Extending a lower bound as orbitals are added: 5 electrons in 5 orbitals of C₃⁻ as a chain with spacing 1.35 Å and an angle of 75°

C₃⁻, as a chain with spacing 1.35 Å and an angle of 75°. We keep 5 electrons in 5 localized ROHF/6-31G orbitals of the doublet, and freeze the other 14. Filled in the mean field: 1 = σ(C1–C2), 2 = π(C1–C2–C3). Half filled: 3 = π*(C1–C3). Empty: 4 = p(C1) − p(C2) + p(C3), 5 = σ*(C1–C2).

Let a_p and b_p remove an up and a down electron from orbital p, and E_pq = a_p†a_q + b_p†b_q. Then H = Σ h_pq E_pq + ½ Σ (pq|rs) (E_pq E_rs − δ_qr E_ps) is defined by these rounded integrals, with h_pq = h_qp and (pq|rs) = (qp|rs) = (rs|pq). Any others are set to zero. That can drop small repulsion integrals, apart from their mean field, which we add to h. With that and the rounding, this H is only a model of the active space. Energies are in millihartree.
h11 = −2609, h22 = −1829, h33 = −1436, h44 = −1494, h55 = −1345, h15 = −46, h23 = −105, h24 = 80, h34 = −82
(11|11) = 697, (11|22) = 453, (11|33) = 399, (11|44) = 473, (11|55) = 638, (22|22) = 411, (22|33) = 377, (22|44) = 424, (22|55) = 437, (33|33) = 414, (33|44) = 363, (33|55) = 389, (44|44) = 478, (44|55) = 474, (55|55) = 633
(12|12) = 39, (13|13) = 20, (14|14) = 17, (15|15) = 137, (23|23) = 92, (24|24) = 102, (25|25) = 18, (34|34) = 67, (35|35) = 15, (45|45) = 29
(11|15) = 17, (11|23) = 64, (11|24) = −41, (11|34) = 43, (22|15) = −6, (22|24) = −22, (33|15) = 49, (33|24) = 56, (44|15) = −45, (44|24) = −69, (55|15) = 15, (55|23) = 70, (55|24) = −46, (55|34) = 56
(12|13) = 22, (12|14) = −5, (12|35) = 16, (12|45) = 29, (13|14) = 3, (13|25) = 8, (13|35) = 15, (13|45) = 15, (14|25) = 16, (14|35) = 7, (14|45) = −10, (15|23) = 44, (15|24) = 76, (15|34) = 39, (23|34) = 75, (25|35) = 10, (25|45) = −6, (35|45) = 11

We have numbered the empty orbitals roughly in order of falling occupation, from a preliminary diagonalization of the whole active space. We begin with orbitals 1 to 4, dropping every term of H that has another, and then bring back orbital 5. H, E₀, the operators and the sums over orbitals always refer to the orbitals kept so far.

E₀ is the lowest energy of this finite-basis H for 5 electrons with total spin 1/2. ⟨H⟩ is linear in the moments γ_pq = ⟨E_pq⟩ and Γ(pq|rs) = ⟨E_pq E_rs⟩ − δ_qr γ_ps, the spin-free one- and two-electron reduced density matrices (RDMs). As H is real, we can take the state to be real, with γ_pq = γ_qp and Γ(pq|rs) = Γ(rs|pq) = Γ(qp|sr). Minimizing ⟨H⟩ over all values of the moments that meet a chosen set of necessary conditions is a semidefinite program, and gives a lower bound (the variational 2-RDM method, or bootstrap).

Our operators are the excitations E_pq, the triplet excitations M_pq = √6 b_p†a_q, the singlet pairs S_pq = b_q a_p + b_p a_q, the triplet pairs T_pq = √6 a_q a_p, the hole pairs S† and T†, and c_p = √2 a_p and c†. The square roots only clear fractions. Averaging a state over all directions of its spin leaves γ and Γ unchanged, so we always do so, for trial states too. Then γ and Γ determine the averages of our operators' products. Normal ordering gives
⟨E_pq†E_rs⟩ = δ_pr γ_qs + Γ(qp|rs)
⟨M_pq†M_rs⟩ = 3δ_pr γ_qs − Γ(qp|rs) − 2Γ(qs|rp)
⟨S_pq†S_rs⟩ = Γ(pr|qs) + Γ(ps|qr)
⟨T_pq†T_rs⟩ = Γ(pr|qs) − Γ(ps|qr)
For holes, add 2δ_pq w_rs + 2δ_rs w_pq − δ_ps w_rq − δ_rq w_ps to each Γ(pq|rs), where w = δ − γ.

The N-representability conditions that we impose are:
- Sum rules, two for the number of electrons and one for the total spin: Σ γ_pp = 5, Σ_r Γ(pq|rr) = 4γ_pq and Σ Γ(pq|qp) = −4.
- Box bounds: 0 ≤ γ_pp ≤ 2, 0 ≤ Γ(pp|qq) ≤ 4, and any other γ is within ±1 and Γ within ±2.
- ⟨A†A⟩ ≥ 0 for each single operator A above.
- The square O†O has ⟨O†O⟩ ≥ 0 for every real combination O of the operators in a chosen basis, so that their moment matrix ⟨A†B⟩ is positive semidefinite. It has a block for each type of operator, and the constant 1 counts as type E. Complete blocks give the P (S, T), Q (S†, T†) and G (E, M) conditions.

This H is small enough to diagonalize, so we do that first. To make a trial state, we take the main kets of the exact lowest state, and optimize and round their amplitudes. This trial state, which we don't normalize, gives an upper bound. In its kets, pq creates the singlet pair a_p†b_q† + a_q†b_p†, pp creates a_p†b_p†, and a lone p creates a_p†.
ψ = 100|11 22 3⟩ + 17|11 34 2⟩ − 14|11 44 3⟩ + 7|11 24 3⟩
Its energy is U ≈ −6063.383, and its correlation energy, counted from its first ket, is 33. The orbitals hold 2.00, 1.92, 1.00 and 0.08 electrons. By the gap we mean U minus the lower bound, and by a gain or loss a rise or fall of the lower bound. We also solve with complete blocks beforehand, and use that bound and E₀ to judge our progress and decide when to stop.

We start with the operators that come nearest to annihilating ψ, those whose ⟨A†A⟩ in ψ is under 0.1 times its average over all states with this number and spin:
Block E: E12, E13, E14, E24, E44
Block M: M11, M12, M13, M14, M22, M23, M34, M44
Block S: S14, S24, S33, S44
Block S†: all but S22†, S23†, S34† and S44†
Block T: T24, T34
Block T†: T12†, T13†, T14†
Block c: c4
Block c†: c1†
The bound is then −7246.

At each step we look for single operators or small groups that would rule out the current minimizer, and shortlist them, mainly by cheap estimates that use ψ. We try each candidate by solving again, and keep the one that raises the bound most per operator. Those that we show or work through are picked afterwards: the winner, and a sample that favours large gains and violations. Choices are made before rounding, and ties or very near ties are broken arbitrarily. Gains, losses and computed bounds follow from the rounded gaps, so a very small gain or loss shows as zero. Moments, matrix entries, weights and other diagnostics are each rounded from unrounded values, so they can disagree in the last digits, or show as zero when small. Numbers are computed in floating point unless they are called proved. Proved bounds are rounded outwards, and the windows between them come from the printed numbers, as do percentages. By the minimizer we mean the optimal moments, taken near their analytic centre if they aren't unique.

The dual solution is a certificate: it writes ⟨H⟩ as the bound plus nonnegative terms, such as weighted squares. A term's slack is its value in ψ, so the slacks add up to the gap and show where the bound, or ψ, falls short. In a tight certificate, an operator's square can therefore have a large weight only if the operator nearly annihilates ψ. A certificate's split into squares isn't unique, so squares that we quote in different places can come from different splits.

Step 1. The gap is 1183. We try 33 candidates, and show 9.
Terms with most slack, taking at most one from each block: 150(2 + Γ(23|34)) has 261; 115(2 + Γ(24|33)) has 227.
(a) The minimizer has Γ(24|33) = −2 (−0.02 in ψ; coefficient 112 in ⟨H⟩, counting every term with this moment), γ33 = 1, γ44 = 0, Γ(24|42) = 0 and Γ(33|33) = 0. For O = E24 + 0.8 E33,
⟨O†O⟩ = [γ44 + Γ(24|42)] + 0.64[γ33 + Γ(33|33)] + 1.6Γ(24|33) = 0.00 + 0.64 − 3.20 = −2.56, against 0.64 in ψ.
Adding E33 would constrain Γ(24|33), whose box-bound term has slack 227. It gains 214.
(b) The minimizer has Γ(12|12) = −2 (0.00 in ψ; coefficient 39 in ⟨H⟩), γ11 = 2, γ22 = 2, Γ(11|11) = 2 and Γ(22|22) = 2. For O = S11† + S22†,
⟨O†O⟩ = [4 − 4γ11 + 2Γ(11|11)] + [4 − 4γ22 + 2Γ(22|22)] + 4Γ(12|12) = 0.00 + 0.00 − 8.00 = −8.00, against 0.07 in ψ.
Adding S22† would constrain Γ(23|23), Γ(22|24) and Γ(12|12), whose box-bound terms have slack 184 + 83 + 78 = 345. It gains 500.
(c) The minimizer has Γ(11|22) = 4 and Γ(12|21) = −2. For O = M12 − M21,
⟨O†O⟩ = [3γ22 − 2Γ(11|22) − Γ(12|21)] + [3γ11 − 2Γ(11|22) − Γ(12|21)] + 6Γ(12|12) = 0.00 + 0.00 − 12.00 = −12.00, against 0.2 in ψ.
Adding M21 would constrain Γ(12|13) and Γ(12|12), whose box-bound terms have slack 88 + 78 = 166. It gains 166.
Gains from other candidates: M32 → 326; S22 → 424; S23 → 2; S23† → 88; S23† and S34† → 611; T23 → 0.
We keep S22†, which puts a singlet pair into π(C1–C2–C3). The new certificate has S22† in the square of S22† − 0.63 S24† + 0.37 S33† + 0.16 S11†, with weight 62, and its cross terms with S22† supply all of the coefficient 92 of Γ(23|23) in ⟨H⟩.

Step 2. The gap is 683. We try 35 candidates, and show 13.
(a) The minimizer has Γ(14|14) = −2 (0.00 in ψ; coefficient 17 in ⟨H⟩), γ11 = 2, γ44 = 0, Γ(11|11) = 2 and Γ(44|44) = 0. For O = S11† + 0.6 S44†,
⟨O†O⟩ = [4 − 4γ11 + 2Γ(11|11)] + 0.36[4 − 4γ44 + 2Γ(44|44)] + 2.4Γ(14|14) = 0.00 + 1.44 − 4.80 = −3.36, against 1.4 in ψ.
Adding S44† would constrain Γ(24|24), γ24 and Γ(14|14), whose box-bound terms have slack 177 + 58 + 34 = 269. It gains 287.
(b) The minimizer has Γ(12|13) = −2 (0.00 in ψ; coefficient 44 in ⟨H⟩), γ22 = 2, Γ(11|22) = 4, Γ(11|33) = 2, Γ(12|21) = −2 and Γ(13|31) = −1. For O = M12 − 0.8 M31,
⟨O†O⟩ = [3γ22 − 2Γ(11|22) − Γ(12|21)] + 0.64[3γ11 − 2Γ(11|33) − Γ(13|31)] + 4.8Γ(12|13) = 0.00 + 1.92 − 9.60 = −7.68, against 1.9 in ψ.
Adding M31 would constrain Γ(12|13) and Γ(13|14), whose box-bound terms have slack 88 + 12 = 100. It gains 99.
Gains from other candidates: E32 and E34 → 166; E42 → 115; E43 → 2; M32 → 5; M41 → 46; S22 → 219; S34 → 0; S34† → 14; T23† and T34† → 91; c2 → 11; c2† and c4† → 28.
We keep S44†. To see why S22† and S44† go together, note that S22†|11 44 3⟩ = S44†|11 22 3⟩. These kets have amplitudes −14 and 100 in ψ, so they cancel in S22† + 0.14 S44†. Its square averages to 0 in ψ, against 0.074 for S22† alone. The new certificate has S44† in the square of S22† − 0.73 S24† + 0.24 S44† + 0.17 S11† + …, with weight 104, and its cross terms with S44† supply all of the coefficient 102 of Γ(24|24) in ⟨H⟩.

In tables, O combines the new operators, and perhaps some already in the basis, so that its square has a negative average at the minimizer.

Steps 3 to 7, showing only what we keep:
step | gap | add | O | ⟨O†O⟩ | in ψ | gain
3 | 396 | S23†, S34† | S11† + 0.9 S23† + 0.8 S34† | −16 | 0.3 | 369
4 | 27.17 | E32, E34 | E34 + 0.4 E32 | −0.29 | 0.018 | 16.28
5 | 10.89 | S22 | S44 + 0.5 S33 + 0.2 S22 | −0.12 | 0.014 | 5.49
6 | 5.40 | E23 | E23 + E34 + 0.8 E24 + 0.3 E32 | −0.065 | 0.10 | 0.90
7 | 4.50 | E43 | E23 + 0.5 E24 + 0.3 E43 | −0.017 | 0.016 | 1.31

With 9 operators added, the gap is 3.19. We stop here, and accept this gap against the 2.020 that complete blocks would leave. We try removing each operator in turn, and drop 16 that add little. We keep these, with a gap of 3.20:
Complete blocks: S†
Block E: E23, E24, E32, E34, E43, E44
Block S: S22, S24, S33, S44
Block T†: T12†, T13†, T14†

The sum-of-squares certificate for the conditions that we chose, rounded to rational numbers and verified in exact arithmetic, proves E₀ ≥ −6066.59.

With the trial state, we have proved −6066.59 ≤ E₀ ≤ −6063.38, a window of 3.21, or 10% of ψ's correlation energy. Our earlier diagonalization gave E₀ ≈ −6063.47, so the lower bound is off by 3.12 and the upper by 0.09.

Now bring back orbital 5, σ*(C1–C2). That can lower E₀, so the last lower bound need not hold.

As before, we first diagonalize H, solve with complete blocks, and make a trial state:
ψ = 200|11 22 3⟩ + 33|11 34 2⟩ − 26|11 44 3⟩ + 12|11 24 3⟩ − 11|22 55 3⟩ − 6|11 22 4⟩ − 5|15 24 3⟩ − 4|15 22 4⟩ + 3|12 45 3⟩ − 3|13 22 5⟩ + 3|15 33 2⟩ − 2|11 55 3⟩ − 2|34 55 2⟩ + 2|44 55 3⟩
Its energy is U ≈ −6080.930, and its correlation energy, counted from its first ket, is 51. The orbitals hold 1.99, 1.92, 1.00, 0.08 and 0.01 electrons.

With the basis that we have, the bound is −9542.

No operator in the basis acts on the new orbital yet. So for as long as box bounds account for over 30% of the gap, we try whole classes of operators that do, and keep the class that gains most per operator if it closes at least a fifth of the gap. The gap is 3461.
Terms with most slack: 152(2 + Γ(15|42)) has 307; 152(2 + Γ(15|24)) has 285.
The off-diagonal moments that lower the minimizer's energy most, relative to ψ, are Γ(15|42) = −2 (0.02 in ψ; coefficient 152 in ⟨H⟩), Γ(15|24) = −2 (−0.12 in ψ; coefficient 152 in ⟨H⟩), Γ(15|15) = −2 (−0.11 in ψ; coefficient 137 in ⟨H⟩) and Γ(15|33) = −2 (0.02 in ψ; coefficient 98 in ⟨H⟩).
add | gain
E15, E25, E35, E45 | 1296
E15, E25, E35, E45, E51, E52, E53, E54, E55 | 2190
E51, E52, E53, E54 | 984
M15, M25, M35, M45 | 196
M15, M25, M35, M45, M51, M52, M53, M54, M55 | 694
M51, M52, M53, M54 | 157
S15, S25, S35, S45, S55 | 549
S15†, S25†, S35†, S45†, S55† | 1961
T15, T25, T35, T45 | 35
T15†, T25†, T35†, T45† | 14
We keep S15†, S25†, S35†, S45† and S55†.

The gap is 1500.
Off the diagonal, the energy is lowered most by Γ(15|42) = −2 (0.02 in ψ; coefficient 152 in ⟨H⟩), Γ(15|24) = −2 (−0.12 in ψ; coefficient 152 in ⟨H⟩) and Γ(15|33) = −2 (0.02 in ψ; coefficient 98 in ⟨H⟩).
add | gain
E15, E25, E35, E45 | 802
E15, E25, E35, E45, E51, E52, E53, E54, E55 | 1148
E51, E52, E53, E54 | 696
M15, M25, M35, M45 | 51
M15, M25, M35, M45, M51, M52, M53, M54, M55 | 95
M51, M52, M53, M54 | 31
S15, S25, S35, S45, S55 | 59
T15, T25, T35, T45 | 44
T15†, T25†, T35†, T45† | 1092
We keep T15†, T25†, T35† and T45†.

Step 1. The gap is 408. We try 22 candidates, and show 9.
(a) The minimizer has Γ(15|44) = 0.45 (0.00 in ψ; coefficient −90 in ⟨H⟩), Γ(15|43) = −0.28 (0.01 in ψ; coefficient 78 in ⟨H⟩), Γ(34|44) = 0.26 (0.00 in ψ; coefficient 0 in ⟨H⟩), γ44 = 0.27, γ55 = 0.09, Γ(15|51) = 0, Γ(34|43) = −0.04 and Γ(44|44) = 0.17. For O = E15 + 0.7 E34 − 0.7 E44,
⟨O†O⟩ = [γ55 + Γ(15|51)] + 0.49[γ44 + Γ(34|43)] + 0.49[γ44 + Γ(44|44)] + 1.4Γ(15|43) − 1.4Γ(15|44) − 0.98Γ(34|44) = 0.09 + 0.11 + 0.22 − 0.39 − 0.63 − 0.25 = −0.85, against 0.12 in ψ.
Adding E15 gains 54.
(b) The minimizer has Γ(14|52) = 2 (0.00 in ψ; coefficient 32 in ⟨H⟩) and Γ(12|54) = −1.99 (0.00 in ψ; coefficient 58 in ⟨H⟩). For A = T15† and B = T24†,
⟨A†A⟩ = 6 − 3γ11 − 3γ55 + Γ(11|55) − Γ(15|51) = 0.12
⟨A†B⟩ = Γ(12|54) − Γ(14|52) = −3.99, ⟨B†B⟩ = 6 − 3γ22 − 3γ44 + Γ(22|44) − Γ(24|42) = 0
So O = A + B has ⟨O†O⟩ = −7.9, against 0.08 in ψ.
Adding T24† gains 52.
Gains from other candidates: E21 and E54 → 48; E33 → 28; E51 → 41; S55 → 39; T15 and T24 → 52; T23† → 32; T34† → 27.
We keep E15, which moves an electron from σ*(C1–C2) to σ(C1–C2). Since E15 puts an electron into the nearly full σ(C1–C2), it nearly annihilates ψ, and its square averages to only 0.017 there. The new certificate has E15 in the square of E15 − 0.5 E44 + 0.43 E24 + 0.21 E43 + …, with weight 137, and its cross terms with E15 supply 59 of the coefficient 78 of Γ(15|34) in ⟨H⟩.

Step 2. The gap is 354. We try 22 candidates.
Terms with most slack: the square of S11† + 0.78 S34† + 0.7 S44† + 0.68 S22† + … with weight 20 has 65; 26(2 − Γ(14|52)) has 52; the square of T12† − 0.23 T45† + 0.2 T25† + 0.07 T14† + … with weight 129 has 33.
Off the diagonal, the energy is lowered most by Γ(12|54) = −2.00 (0.00 in ψ; coefficient 58 in ⟨H⟩), Γ(24|33) = −0.84 (−0.04 in ψ; coefficient 112 in ⟨H⟩) and Γ(15|24) = −0.61 (−0.12 in ψ; coefficient 152 in ⟨H⟩).
As a check, we then solve for each operator not yet in block E, with these gains: the constant → 2; E11 → 3; E12 → 0; E13 → 0; E14 → 0; E21 → 0; E22 → 5; E25 → 0; E31 → 0; E33 → 18; E35 → 0; E41 → 0; E42 → 42; E45 → 0; E51 → 25; E52 → 0; E53 → 0; E54 → 0; E55 → 45.
And for each not yet in block S: S11 → 1; S12 → 0; S13 → 0; S14 → 0; S15 → 1; S23 → 3; S25 → 0; S34 → 8; S35 → 0; S45 → 0; S55 → 30.
And for each not yet in block T†: T23† → 32; T24† → 52; T34† → 28.
The best of these is also the best of our candidates. We keep T24†. Since T24† puts an electron into the nearly full π(C1–C2–C3), it nearly annihilates ψ, and its square averages to only 0.080 there. The new certificate has T24† in the square of T15† + 0.7 T24†, with weight 9.3, and its cross terms with T24† supply 13 of the coefficient 58 of Γ(12|54) in ⟨H⟩.

If a square averages to −v at the minimizer, forcing it up to zero should raise the bound by about kv²/2, where k is its stiffness. A new operator often gains more than that, since it allows other squares too. One extra solve gives the stiffness of every square: 1/k = gᵀ(∇²Φ)⁻¹g, where g is the gradient of that average with respect to the independent moments, and Φ = −μ Σ log det is the interior-point solver's barrier, summed over the blocks and scalar inequalities, at the central path's point with μ = gap/200. These estimates can be a poor guide, so we leave them out at steps where box bounds account for much of the gap.

Step 3. The gap is 302. We try 22 candidates, and show 10.
Slack in each block or other part of the certificate, leaving out any that rounds to zero: box bounds 65, single operators 8, E 35, S 1, S† 151, T† 42.
(a) The minimizer has Γ(13|52) = 2 (0.00 in ψ; coefficient 16 in ⟨H⟩) and Γ(12|53) = −1.95 (0.00 in ψ; coefficient 32 in ⟨H⟩). For A = T15† and B = T23†,
⟨A†A⟩ = 6 − 3γ11 − 3γ55 + Γ(11|55) − Γ(15|51) = 0.04
⟨A†B⟩ = Γ(12|53) − Γ(13|52) = −3.95, ⟨B†B⟩ = 6 − 3γ22 − 3γ33 + Γ(22|33) − Γ(23|32) = 0
So O = A + B has ⟨O†O⟩ = −7.9, against 0.09 in ψ.
Adding T23† would give the enlarged matrix the lowest eigenvalue −3.9, whose eigenvector's square has stiffness 23, which suggests a gain of 175. It gains 36.
(b) The minimizer has Γ(24|55) = 0.83 (0.00 in ψ; coefficient −92 in ⟨H⟩), γ44 = 0.27, γ55 = 0.05, Γ(24|42) = −0.09 and Γ(55|55) = 0. For O = E55 − 0.9 E24,
⟨O†O⟩ = [γ55 + Γ(55|55)] + 0.81[γ44 + Γ(24|42)] − 1.8Γ(24|55) = 0.05 + 0.15 − 1.49 = −1.29, against 0.06 in ψ.
Adding E55 would give eigenvalue −1.1 and stiffness 49, so we expect 30. It gains 45.
Gains from other candidates: E13, E25 and E45 → 69; E13 and E45 → 31; E42 → 42; E51 → 25; S55 → 29; T15, T23 and T34 → 62; T15 and T34 → 31; T34† → 30.
We keep E55, which counts the electrons in σ*(C1–C2).

Step 4. The gap is 257.4. We try 22 candidates, and show 9.
Terms with most slack: the square of S11† + 0.63 S55† + 0.47 S44† + 0.39 S22† + … with weight 31 has 63; 16(2 − Γ(13|52)) has 32.
(a) The minimizer has Γ(13|52) = 2 (0.00 in ψ; coefficient 16 in ⟨H⟩) and Γ(12|53) = −1.99 (0.00 in ψ; coefficient 32 in ⟨H⟩). For A = T15† and B = T23†,
⟨A†A⟩ = 6 − 3γ11 − 3γ55 + Γ(11|55) − Γ(15|51) = 0.03
⟨A†B⟩ = Γ(12|53) − Γ(13|52) = −3.99, ⟨B†B⟩ = 6 − 3γ22 − 3γ33 + Γ(22|33) − Γ(23|32) = 0
So O = A + B has ⟨O†O⟩ = −8.0, against 0.09 in ψ.
Adding T23† would give eigenvalue −4.0 and stiffness 26, so we expect 208. It gains 35.8.
(b) The minimizer has Γ(45|45) = −1.74 (0.00 in ψ; coefficient 29 in ⟨H⟩), Γ(44|44) = 0.15 and Γ(55|55) = 0.04. For O = S44 + S55,
⟨O†O⟩ = 2Γ(44|44) + 2Γ(55|55) + 4Γ(45|45) = 0.30 + 0.08 − 6.96 = −6.58, against 0.09 in ψ.
Adding S55 would give eigenvalue −3.3 and stiffness 17, so we expect 93. It gains 35.6.
(c) The minimizer has Γ(15|24) = −0.79 (−0.12 in ψ; coefficient 152 in ⟨H⟩), γ22 = 1.89, γ55 = 0.08, Γ(15|51) = 0 and Γ(24|42) = −0.04. For O = E15 + 0.4 E42,
⟨O†O⟩ = [γ55 + Γ(15|51)] + 0.16[γ22 + Γ(24|42)] + 0.8Γ(15|24) = 0.08 + 0.30 − 0.63 = −0.25, against 0.22 in ψ.
Adding E42 would give eigenvalue −0.35 and stiffness 620, so we expect 38. It gains 57.8.
Gains from other candidates: E12 and E35 → 31.7; E22 → 2.4; M45 and M54 → 30.0; T15, T23 and T34 → 63.2; T15 and T34 → 31.7; T34† → 29.7.
We keep E42. The new certificate has E42 in the square of E15 + 0.39 E24 − 0.24 E44 + 0.19 E42 + …, with weight 293, and its cross terms with E42 supply 111 of the coefficient 152 of Γ(15|24) in ⟨H⟩.

Step 5. The gap is 199.6. We try 23 candidates.
Off the diagonal, the energy is lowered most by Γ(12|53) = −1.96 (0.00 in ψ; coefficient 32 in ⟨H⟩), Γ(13|54) = −2 (0.00 in ψ; coefficient 30 in ⟨H⟩) and Γ(45|45) = −1.74 (0.00 in ψ; coefficient 29 in ⟨H⟩).
As a check, we then solve for each operator not yet in block E, with these gains: the constant → 2.2; E11 → 2.2; E12 → 0.0; E13 → 0.0; E14 → 0.0; E21 → 0.0; E22 → 2.5; E25 → 0.0; E31 → 0.0; E33 → 3.1; E35 → 0.0; E41 → 0.0; E45 → 0.0; E51 → 17.0; E52 → 0.0; E53 → 0.0; E54 → 0.0.
And for each not yet in block S: S11 → 1.2; S12 → 0.0; S13 → 0.0; S14 → 0.0; S15 → 1.4; S23 → 1.3; S25 → 0.0; S34 → 1.7; S35 → 0.0; S45 → 0.0; S55 → 38.9.
And for each not yet in block T†: T23† → 32.0; T34† → 30.9.
The best of these is also the best of our candidates. We keep S55, which takes a singlet pair from σ*(C1–C2).

Step 6. The gap is 160.7. We try 22 candidates, and show 9.
add | O | ⟨O†O⟩ | in ψ | gain
E13, E45 | E13 + E45 | −4.0 | 0.02 | 31.6
M12, M35 | M12 + M35 | −3.9 | 0.05 | 31.2
M13, M25 | M13 − M25 | −3.8 | 0.03 | 30.2
M14, M35 | M14 − M35 | −3.9 | 0.03 | 30.5
M34, M55 | M34 − M55 | −5.4 | 0.09 | 26.4
S34 | S34 + S55 | −3.7 | 0.10 | 14.9
T15, T34 | T15 + T34 | −7.9 | 0.07 | 32.0
T23† | T15† + T23† | −7.9 | 0.09 | 32.6
T34† | T15† + 0.7 T34† | −4.2 | 1.4 | 31.0
We keep T23†, which puts a triplet pair into π(C1–C2–C3) and π*(C1–C3).

Step 7. The gap is 128.1. We try 22 candidates, and show 9.
Terms with most slack: the square of S35† + 0.87 S12† + 0.75 S45† + 0.63 S13† + … with weight 17 has 32; 12(2 + Γ(13|54)) has 24.
(a) The minimizer has Γ(35|54) = −1.43 (0.00 in ψ; coefficient 22 in ⟨H⟩), γ33 = 0.99, γ44 = 0.10, γ55 = 0.04, Γ(33|44) = 0.06, Γ(34|34) = −0.01, Γ(34|43) = 0.00, Γ(34|55) = 0.02 and Γ(55|55) = 0.00. For O = M55 − 0.8 M34 − 0.5 M43,
⟨O†O⟩ = [3γ55 − 3Γ(55|55)] + 0.64[3γ44 − 2Γ(33|44) − Γ(34|43)] + 0.25[3γ33 − 2Γ(33|44) − Γ(34|43)] + 2.6[Γ(34|55) + 2Γ(35|54)] − 2.4Γ(34|34) = 0.12 + 0.12 + 0.71 − 7.38 + 0.02 = −6.41, against 0.78 in ψ.
Adding M34, M43 and M55 would give eigenvalue −3.4 and stiffness 15, so we expect 87. They gain 26.6.
(b) The minimizer has Γ(13|54) = −2 (0.00 in ψ; coefficient 30 in ⟨H⟩). For A = M14 and B = M35,
⟨A†A⟩ = 3γ44 − 2Γ(11|44) − Γ(14|41) = 0.04
⟨A†B⟩ = −2Γ(13|54) − Γ(14|53) = 2, ⟨B†B⟩ = 3γ55 − 2Γ(33|55) − Γ(35|53) = 0
So O = A − B has ⟨O†O⟩ = −4.0, against 0.03 in ψ.
Adding M14 and M35 would give eigenvalue −2.0 and stiffness 73, so we expect 146, except that a gain can't exceed the gap. They gain 31.1.
(c) The minimizer has Γ(13|54) = −2 (0.00 in ψ; coefficient 30 in ⟨H⟩) and Γ(14|53) = 2 (0.00 in ψ; coefficient 14 in ⟨H⟩). For A = T15† and B = T34†,
⟨A†A⟩ = 6 − 3γ11 − 3γ55 + Γ(11|55) − Γ(15|51) = 0.00
⟨A†B⟩ = Γ(13|54) − Γ(14|53) = −4, ⟨B†B⟩ = 6 − 3γ33 − 3γ44 + Γ(33|44) − Γ(34|43) = 2.81
So O = A + 0.7B has ⟨O†O⟩ = −4.2, against 1.4 in ψ.
Adding T34† would give eigenvalue −2.8 and stiffness 55, so we expect 216, except that a gain can't exceed the gap. It gains 31.2.
Gains from other candidates: E13 and E45 → 31.7; E14 and E35 → 31.7; E35 and E45 → 28.3; M35 and M45 → 27.2; M35 and M54 → 11.6; T15 and T34 → 32.0.
We keep T34†.

Step 8. The gap is 96.9. We try 22 candidates, and show 6.
Slack by part: single operators 3, E 13, S 1, S† 72, T† 8.
Off the diagonal, the energy is lowered most by Γ(35|54) = −1.43 (0.00 in ψ; coefficient 22 in ⟨H⟩), Γ(15|15) = −0.30 (−0.11 in ψ; coefficient 137 in ⟨H⟩), Γ(15|24) = −0.26 (−0.12 in ψ; coefficient 152 in ⟨H⟩) and Γ(35|45) = −0.94 (0.00 in ψ; coefficient 22 in ⟨H⟩).
add | lowest eigenvector of the enlarged matrix | eigenvalue −v | eigenvector's square in ψ | k | kv²/2 | gain
E35, E45 | 0.7 E35 + 0.7 E45 | −1.4 | 0.01 | 110 | 108 | 28.4
E51 | 0.7 E15 + 0.6 E24 + 0.2 E42 + 0.2 E51 + … | −0.071 | 0.040 | 4800 | 12 | 17.3
M34, M43, M55 | 0.7 M55 − 0.6 M34 − 0.3 M43 | −3.4 | 0.35 | 16 | 92 | 26.8
M35, M54 | 0.7 M35 − 0.7 M54 | −2.7 | 0.11 | 13 | 47 | 11.1
S34 | 0.7 S55 + 0.7 S34 + … | −1.9 | 0.05 | 33 | 60 | 13.6
T35, T45 | 0.7 T45 − 0.7 T35 | −1.3 | 0.01 | 64 | 54 | 25.6
We keep E51, which moves an electron from σ(C1–C2) to σ*(C1–C2). Note that E15|22 55 3⟩ = E51|11 22 3⟩. These kets have amplitudes −11 and 200 in ψ, so they cancel in E15 + 0.055 E51. Its square averages to 0.011 in ψ, against 0.017 for E15 alone. The new certificate has E51 in the square of E15 + 0.26 E24 + 0.19 E23 + 0.13 E51 + …, with weight 346, and its cross terms with E51 supply 88 of the coefficient 137 of Γ(15|15) in ⟨H⟩.

Steps 9 to 14, showing only what we keep:
step | gap | add | O | ⟨O†O⟩ | in ψ | gain
9 | 79.6 | E35, E45 | E35 + E45 | −2.8 | 0.02 | 29.1
10 | 50.5 | S34 | S34 + S55 | −3.8 | 0.10 | 15.3
11 | 35.2 | E25 | E25 + E35 | −0.48 | 0.007 | 3.7
12 | 31.5 | E21 | E25 + 0.6 E21 | −0.053 | 0.028 | 3.4
13 | 28.10 | E33 | E24 − 0.6 E55 + 0.2 E33 + 0.2 E42 + 0.1 E51 | −0.039 | 0.043 | 2.64
14 | 25.46 | E22 | E15 + E33 − 0.5 E22 | −0.10 | 0.046 | 4.41

With 24 operators added, the gap is 21.05. We stop here to keep the program small. We try removing each operator in turn, and drop T45†, which adds little. The gap is then 21.28.

The sum-of-squares certificate for the conditions that we chose, rounded to rational numbers and verified in exact arithmetic, proves E₀ ≥ −6102.21. These are some of its main squares:
weight | operator | slack
348 | E15 + 0.28 E24 + 0.16 E23 + 0.12 E42 + … | 1.7
145 | S11† + 0.1 S55† + 0.08 S23† + 0.07 S22† + … | 1.3
135 | E34 + 0.6 E23 + 0.3 E55 + 0.25 E32 + … | 1.7
126 | E24 + 0.27 E33 − 0.24 E55 + 0.16 E42 + … | 0.7
67 | S23† + 0.23 S34† − 0.19 S24† − 0.16 S22† + … | 1.3
Note that E15|15 24 3⟩ = 2 E42|11 22 3⟩ and E15|12 45 3⟩ = −E42|11 22 3⟩. In ψ, |15 24 3⟩, |12 45 3⟩ and |11 22 3⟩ have amplitudes −5, 3 and 200, so they cancel in E15 + 0.065 E42. Its square averages to 0.0087 in ψ, against 0.017 for E15 alone.

With the trial state, we have proved −6102.21 ≤ E₀ ≤ −6080.93, a window of 21.28, or 42% of ψ's correlation energy. Our earlier diagonalization gave E₀ ≈ −6081.91, so the lower bound is off by 20.30 and the upper by 0.98.

Here is a summary, with the gaps that complete blocks would leave, alone and with the T1 and T2 conditions (⟨O†O + OO†⟩ ≥ 0 for every cubic O):
orbitals | operators kept | gap | with P, Q and G | with T1 and T2 too
4 | 23 | 3.20 | 2.020 | 0.094
5 | 46 | 21.28 | 7.69 | 1.467